The hyperfine ground state of an organic radical with 8 nuclei

A spin 1/2, S₁, has H = Σ A S₁·I (model values, MHz) with 1 × ¹⁴N (I = 1, A = 50), 1 × ¹H (I = 1/2, A = 24), 3 × ²H (I = 1, A = 12), 2 × ²H (I = 1, A = 5) and 1 × ²H (I = 1, A = 3). Bound the lowest energy E₀.

Bounds are rounded outwards (lower ones down, upper ones up), term by term in the sums for δ. Errors come from the printed bounds.

E₀ is at least the sum of the minima of H's parts, and for spins a ≤ b a dot product lies between −a(b+1) and ab. Nucleus by nucleus, E₀ ≥ −50×(1/2)×(1 + 1) − 24×(1/2)×(1/2 + 1) − 3×12×(1/2)×(1 + 1) − 2×5×(1/2)×(1 + 1) − 3×(1/2)×(1 + 1) = −117.

Call the groups' total spins S₂ to S₆. A star of bonds has no sign problem, so by Perron–Frobenius the ground state has each at its largest size, K = 1 for S₂, 1/2 for S₃, 3×1 = 3 for S₄, 2×1 = 2 for S₅ and 1 for S₆. Lieb–Mattis gives its total spin, S = |1 + 1/2 + 3 + 2 + 1 − 1/2| = 7. The collinear state gives E₀ ≤ −(1/2)×(50×1 + 24×1/2 + 12×3 + 5×2 + 3×1) = −55.5, and group by group E₀ ≥ −50×(1/2)×(1 + 1) − 24×(1/2)×(1/2 + 1) − 12×(1/2)×(3 + 1) − 5×(1/2)×(2 + 1) − 3×(1/2)×(1 + 1) = −102.5.

Slice the couplings into nested layers, each with one coupling to a sum of spins S(…):
  26 S₁·S₂ ≥ −26×(1/2)×(1 + 1) = −26
  12 S₁·S(2,3) ≥ −12×(1/2)×(3/2 + 1) = −15
  7 S₁·S(2,3,4) ≥ −7×(1/2)×(9/2 + 1) = −19.25
  2 S₁·S(2,3,4,5) ≥ −2×(1/2)×(13/2 + 1) = −7.5
  3 S₁·S(2…6) ≥ −3×(1/2)×(15/2 + 1) = −12.75
So E₀ ≥ −80.5.

For spin 1/2 and A > 0 the ground state has every group up and the central spin down, mixed with single flip-flops. Its energy is −ΣAK/2 − δ, where the secular equation reads δ = Σ A²K/(2ΣAK + 2δ − A). Here 2ΣAK = 222 and A²K = 50²×1 = 2500, 24²×1/2 = 288, 12²×3 = 432, 5²×2 = 50, 3²×1 = 9. The right side falls with δ, so upper and lower bounds alternate, starting from half the largest A:
  δ ≤ 25 gives δ ≥ 2500/222 + 288/248 + 432/260 + 50/267 + 9/269 ≥ 11.26 + 1.16 + 1.66 + 0.18 + 0.03 = 14.29
  δ ≥ 14.29 gives δ ≤ 2500/200.58 + 288/226.58 + 432/238.58 + 50/245.58 + 9/247.58 ≤ 12.47 + 1.28 + 1.82 + 0.21 + 0.04 = 15.82
  δ ≤ 15.82 gives δ ≥ 2500/203.64 + 288/229.64 + 432/241.64 + 50/248.64 + 9/250.64 ≥ 12.276 + 1.254 + 1.787 + 0.201 + 0.035 = 15.553
  δ ≥ 15.553 gives δ ≤ 2500/203.106 + 288/229.106 + 432/241.106 + 50/248.106 + 9/250.106 ≤ 12.309 + 1.258 + 1.792 + 0.202 + 0.036 = 15.597
So E₀ ≥ −(222/4 + 15.597) = −71.097, and E₀ ≤ −71.053.

From above, couple spins of sizes a and b to c (a ⊗ b → c), step by step. In a coupled state Sᵢ acts as gᵢS(X) (projection theorem), with g = 1 at first. Joining X to Y adds the energy G times the product S(X)·S(Y), where G = Σ A gᵢgⱼ over the bonds between them:
  Align S(2,3,4) to 9/2: g = 1/9 for spin 1/2, 2/9 for spin 1 and 2/3 for spin 3.
  Align S(5,6) to 3: g = 1/3 for spin 1 and 2/3 for spin 2.
  S₁ with S(2,3,4), 1/2 ⊗ 9/2 → 4: product (20 − 0.75 − 24.75)/2 = −2.75, G = 50×(2/9) + 24×(1/9) + 12×(2/3) = 196/9, energy −539/9; g scales by (0.75 − 2.75)/20 = −1/10 and 11/10.
  S(1,2,3,4) with S(5,6), 4 ⊗ 3 → 7: product (56 − 20 − 12)/2 = 12, G = 5×(−1/10)×(2/3) + 3×(−1/10)×(1/3) = −13/30, energy −5.2.
So E₀ ≤ −539/9 − 5.2 = −2929/45, with S = 7.

Diagonalizing 6 states certifies −71.0897 ≤ E₀ ≤ −71.0896 MHz. Measured from the upper end, and relative to the 15.5896 that it gains below the collinear state, the errors are 294% for nuclei, 201% for groups, 60% for layers, 0.047% for δ's lower bound on E₀ and 38% for the coupled state. At total Sᶻ = 7, ⟨Sᶻ⟩ ≈ −0.370 for S₁, 0.895 for S₂, 0.490 for S₃, 2.987 for S₄, 1.999 for S₅ and 1.000 for S₆, which add up to it apart from rounding.